The anatomy of a DQG certificate for the naphthalene radical anion (C₁₀H₈⁻), (9e, 9o)

The model geometry is planar D2h, with these bond lengths in Å: C1–C2, C6–C7 1.38; C1–C10, C2–C3, C5–C6, C7–C8 1.40; C3–C4, C4–C5, C8–C9, C9–C10 1.41; C4–C9 1.43; C1–H1, C2–H2, C6–H5, C7–H6 1.09; C3–H3, C5–H4, C8–H7, C10–H8 1.09. Angles: C2–C3–C4 121°, H3–C3–C4 119°, H2–C2–C3 120°. H is the Coulomb Hamiltonian of 9 electrons in the 9 natural orbitals of a ²B₁g CASSCF/6-31G solution, with 30 inner orbitals (9 ag, 6 b₃g, 7 b₁u, 7 b₂u, 1 b₃u) kept full. This finite model is defined by its integrals in double precision, and its lower bounds say nothing about the continuum.

Orbitals (D2h labels; main atomic weights):
1 (b₂g): π(C–C); C3/C5/C8/C10 2p 65%, C4/C9 2p 24%
2 (b₁g): π(C–C); C1/C2/C6/C7 2p 74%, C3/C5/C8/C10 2p 26%
3 (b₃u): π(C1–C2, C6–C7); C1/C2/C6/C7 2p 83%, C4/C9 2p 15%
4 (au): π(C–C); C3/C5/C8/C10 2p 72%, C1/C2/C6/C7 2p 27%
5 (b₁g): π*(C–C); C3/C5/C8/C10 2p 72%, C1/C2/C6/C7 2p 25%
6 (b₂g): π*(C–C); C1/C2/C6/C7 2p 75%, C4/C9 2p 23%
7 (b₃u): π*(C–C); C3/C5/C8/C10 2p 63%, C4/C9 2p 25%
8 (au): π*(C–C); C1/C2/C6/C7 2p 72%, C3/C5/C8/C10 2p 27%
9 (b₂g): π*(C–C); C4/C9 2p 47%, C3/C5/C8/C10 2p 33%

The determinant Φ with occupations |222210000⟩ and unpaired spins up lies at −383.1451 hartree. E is H's lowest doublet eigenvalue, in millihartree (mEh) from there, and −E will be called the correlation energy. Which spin and symmetry blocks of the D, Q and G conditions carry the lower bound, and which squares hold its slack?

Energy bounds are rounded outwards (lower ones down, upper ones up). The gaps and percentages that follow come from the printed numbers, except the channels' shares in Φ and Ψ, which are rounded to add up to 100%.

⟨H⟩ is linear in the one- and two-electron density matrices (the moments), so its minimum under conditions that every state obeys is a lower bound, here certified in interval arithmetic. The minimizing moments are called the optimum. With annihilators a, occupations n = a†a and their total N, ⟨B†B⟩ ≥ 0 for any linear combination B of monomials aa (D), a†a† (Q) or a†a (G). For aaa (T1) or a†aa (T2), the three-electron terms cancel in ⟨B†B + BB†⟩ ≥ 0. T2′ is ⟨B†B + CC†⟩ ≥ 0, where C is of type a†aa and B adds single annihilators to it. The moments are averaged over the doublet (Φ's and Ψ's below, too), and obey the sum rules ⟨S²⟩ = 3/4 and ⟨X(N − 9)⟩ = 0 for X = 1 or a†a. So the 9 electrons form 12 singlet and 24 triplet pairs, as do the 9 holes. The singlet operators are P(p,q) = (a_p↑a_q↓ + a_q↑a_p↓)/√2, P(p,p) = a_p↑a_p↓ and C(p,q) = (a†_p↑a_q↑ + a†_p↓a_q↓)/√2, and the triplets are represented by R(p,q) = a_p↑a_q↑ and M(p,q) = a†_p↑a_q↓. Each condition thus splits into a singlet and a triplet channel, which are matrices with a row for each operator.

Full CI (2,200 ²B₁g functions) gives a state Ψ with the leading weights |222210000⟩ 0.865, |222101100⟩ 0.012, |122120100⟩ 0.011, |211211010⟩ 0.011, |221121000⟩ 0.0085, |221201010⟩ 0.0080 and occupations 1.956, 1.956, 1.933, 1.918, 0.993, 0.090, 0.072, 0.059, 0.022. Another doublet lies only about 56 mEh higher, so an optimum may resemble a mixture of states more than Ψ. Ψ proves E ≤ −89.17 and is numerically exact, so a lower bound's gap to that is its own slack. DQG gives E ≥ −131.6 in 0.2 s, a gap of 42.43 mEh, or 48% of the correlation energy.

The multipliers found write H − L = Σ w B†B, with L the bound and w ≥ 0 in mEh, up to the sum rules and the spin average. So in Φ the squares add up to −L = 131.6 mEh. These are the largest, with the leading terms of each normalized B (all such details are uncertified).
block | terms of B that annihilate Φ | its other terms | w | ⟨B†B⟩ in Φ | product
G singlet B₁u | 0.42 C(7,9) + 0.41 C(5,8) − 0.39 C(3,6) + … | 0.15 C(5,4) + 0.15 C(8,5) − 0.10 C(6,3) + 0.09 C(7,1) + … | 414 | 0.041 | 17.0
G singlet B₂u | 0.40 C(6,8) − 0.36 C(2,3) − 0.33 C(5,7) + … | −0.12 C(7,5) − 0.09 C(5,3) − 0.07 C(6,4) + … | 725 | 0.018 | 13.1
G triplet B₁u | 0.60 M(2,8) − 0.51 M(3,6) − 0.29 M(1,7) + … | 0.16 M(5,4) + 0.12 M(6,3) − 0.08 M(8,2) + 0.08 M(7,1) − 0.05 M(8,5) + … | 254 | 0.039 | 9.91
G singlet B₃g | 0.45 C(4,7) + 0.40 C(5,9) + 0.36 C(1,5) + … | 0.10 C(5,1) + 0.10 C(9,5) + 0.10 C(7,4) − 0.08 C(6,2) + 0.08 C(8,3) + … | 276 | 0.035 | 9.66
That is 38% of the sum.

In Ψ they add up to the gap, and the bound would be exact if every B annihilated Ψ. These are the largest there.
block | terms of B that annihilate Φ | its other terms | w | ⟨B†B⟩ in Ψ | product
G singlet B₂u | 0.40 C(6,8) − 0.36 C(2,3) − 0.33 C(5,7) + … | −0.12 C(7,5) − 0.09 C(5,3) − 0.07 C(6,4) + … | 725 | 0.0052 | 3.77
G singlet B₁u | 0.42 C(7,9) + 0.41 C(5,8) − 0.39 C(3,6) + … | 0.15 C(5,4) + 0.15 C(8,5) − 0.10 C(6,3) + 0.09 C(7,1) + … | 414 | 0.0082 | 3.39
G singlet Ag | 0.45 C(1,6) − 0.41 C(4,8) − 0.36 C(6,9) + … | −0.25 C(1,1) + 0.16 C(2,2) + 0.13 C(3,3) + 0.10 C(7,3) + 0.10 C(5,2) + … | 298 | 0.0070 | 2.09
G singlet B₃g | 0.45 C(4,7) + 0.40 C(5,9) + 0.36 C(1,5) + … | 0.10 C(5,1) + 0.10 C(9,5) + 0.10 C(7,4) − 0.08 C(6,2) + 0.08 C(8,3) + … | 276 | 0.0060 | 1.66
That is 26% of the sum.

Each channel's share of those two sums, over all its squares before rounding, and the bound without it:
channel | rows | in Φ | in Ψ | E ≥ without it | factor on the gap
D singlet | 45 | 20% | 15% | −144.1 | ×1.29
D triplet | 36 | < 1% | 3% | −132.0 | ×1.01
Q singlet | 45 | 18% | 15% | −142.4 | ×1.25
Q triplet | 36 | < 1% | 3% | −133.6 | ×1.05
G singlet | 81 | 42% | 41% | −808 | ×16.9
G triplet | 81 | 20% | 23% | −149.2 | ×1.41

Without the G singlet, the optimum violates G, for example on orbitals 1, 2 [π(C–C)], 3 [π(C1–C2, C6–C7)] and 4 [π(C–C)]. Take B₁ = a†₁↑a₄↑ and B₂ = a†₃↑a₂↑.
rounded mean of | Ψ | optimum
B₁†B₁ = (1−n₁↑)n₄↑ = n₄↑ − n₁↑n₄↑ | 0.021 | 0.194
B₂†B₂ = n₂↑(1−n₃↑) = n₂↑ − n₂↑n₃↑ | 0.033 | 0.059
B₁†B₂ = a†₄↑a₁↑a†₃↑a₂↑ = −a†₃↑a†₄↑a₂↑a₁↑ | 0.001 | −0.274
In the last column the cross term's size exceeds the Cauchy–Schwarz limit √(0.194×0.059) = 0.107. For B = B₁ + B₂, ⟨B†B⟩ = 0.194 + 0.059 − 2×0.274 = −0.295, against 0.056 in Ψ.

Without the G triplet, the optimum violates G, for example on orbitals 1, 4 [π(C–C)] and 6, 8 [π*(C–C)]. Take B₁ = a†₆↑a₈↓ and B₂ = a†₁↑a₄↓.
rounded mean of | Ψ | optimum
B₁†B₁ = (1−n₆↑)n₈↓ = n₈↓ − n₆↑n₈↓ | 0.018 | 0.001
B₂†B₂ = (1−n₁↑)n₄↓ = n₄↓ − n₁↑n₄↓ | 0.014 | −0.001
B₁†B₂ = a†₈↓a₆↑a†₁↑a₄↓ = a†₁↑a†₈↓a₆↑a₄↓ | 0.004 | 0.018
The last column's −0.001 for B₂ is already impossible, and the cross term makes it worse. For B = B₁ − B₂, ⟨B†B⟩ = 0.001 − 0.001 − 2×0.018 = −0.036, against 0.024 in Ψ.

Without the D singlet, the optimum violates D, for example on orbitals 5, 7 [π*(C–C)]. Take B₁ = a₇↓a₇↑ and B₂ = a₅↓a₅↑.
rounded mean of | Ψ | optimum
B₁†B₁ = n₇↑n₇↓ | 0.011 | 0.013
B₂†B₂ = n₅↑n₅↓ | 0.030 | 0.006
B₁†B₂ = a†₇↑a†₇↓a₅↓a₅↑ | −0.002 | −0.086
In the last column the cross term's size exceeds the Cauchy–Schwarz limit √(0.013×0.006) = 0.009. For B = B₁ + B₂, ⟨B†B⟩ = 0.013 + 0.006 − 2×0.086 = −0.153, against 0.037 in Ψ.

Without the Q singlet, the optimum violates Q, for example on orbitals 4 [π(C–C)] and 5 [π*(C–C)]. Take B₁ = a†₅↑a†₅↓ and B₂ = a†₄↑a†₄↓.
rounded mean of | Ψ | optimum
B₁†B₁ = (1−n₅↑)(1−n₅↓) = 1 − n₅↑ − n₅↓ + n₅↑n₅↓ | 0.037 | 0.077
B₂†B₂ = (1−n₄↑)(1−n₄↓) = 1 − n₄↑ − n₄↓ + n₄↑n₄↓ | 0.011 | 0.013
B₁†B₂ = a₅↓a₅↑a†₄↑a†₄↓ = a†₄↑a†₄↓a₅↓a₅↑ | −0.002 | −0.058
In the last column the cross term's size exceeds the Cauchy–Schwarz limit √(0.077×0.013) = 0.032. For B = B₁ + 2B₂, ⟨B†B⟩ = 0.077 + 4×0.013 − 4×0.058 = −0.103, against 0.073 in Ψ.

Without the Q triplet, the optimum violates Q, for example on orbitals 1, 2 [π(C–C)], 3 [π(C1–C2, C6–C7)] and 6, 7, 8 [π*(C–C)]. Take B₁ = a†₂↑a†₈↑, B₂ = a†₃↑a†₆↑ and B₃ = a†₁↑a†₇↑.
rounded mean of | Ψ | optimum
B₁†B₁ = (1−n₂↑)(1−n₈↑) = 1 − n₂↑ − n₈↑ + n₂↑n₈↑ | 0.015 | 0.012
B₂†B₂ = (1−n₃↑)(1−n₆↑) = 1 − n₃↑ − n₆↑ + n₃↑n₆↑ | 0.015 | 0.008
B₃†B₃ = (1−n₁↑)(1−n₇↑) = 1 − n₁↑ − n₇↑ + n₁↑n₇↑ | 0.013 | 0.008
B₁†B₂ = a₈↑a₂↑a†₃↑a†₆↑ = a†₃↑a†₆↑a₈↑a₂↑ | 0.008 | 0.013
B₁†B₃ = a₈↑a₂↑a†₁↑a†₇↑ = a†₁↑a†₇↑a₈↑a₂↑ | 0.002 | 0.008
B₂†B₃ = a₆↑a₃↑a†₁↑a†₇↑ = a†₁↑a†₇↑a₆↑a₃↑ | −0.003 | −0.010
For B = B₁ − B₂ − B₃, the last column gives ⟨B†B⟩ = 0.012 + 0.008 + 0.008 − 2×0.013 − 2×0.008 − 2×0.010 = −0.034, against 0.017 in Ψ.

Dropping a single symmetry block of G gives these lower bounds, and factors on the gap.
symmetry | rows | singlet | triplet
Ag | 21 | −206.2 (×2.76) | −134.8 (×1.08)
B₃g | 20 | −188.6 (×2.34) | −139.3 (×1.18)
B₁u | 20 | −250.9 (×3.81) | −140.3 (×1.21)
B₂u | 20 | −649 (×13.2) | −136.8 (×1.12)

Adding three-index channels to DQG, one at a time:
added | rows | E ≥ | gap closed | seconds
T1 doublet | 240 | −109.4 | 52% | 0.4
T1 quartet | 84 | −127.4 | 9.9% | 0.2
T2′ doublet | 738 | −94.21 | 88% | 2.7
T2′ quartet | 324 | −117.2 | 34% | 0.5
all four | 1386 | −93.58 | 90% | 3.4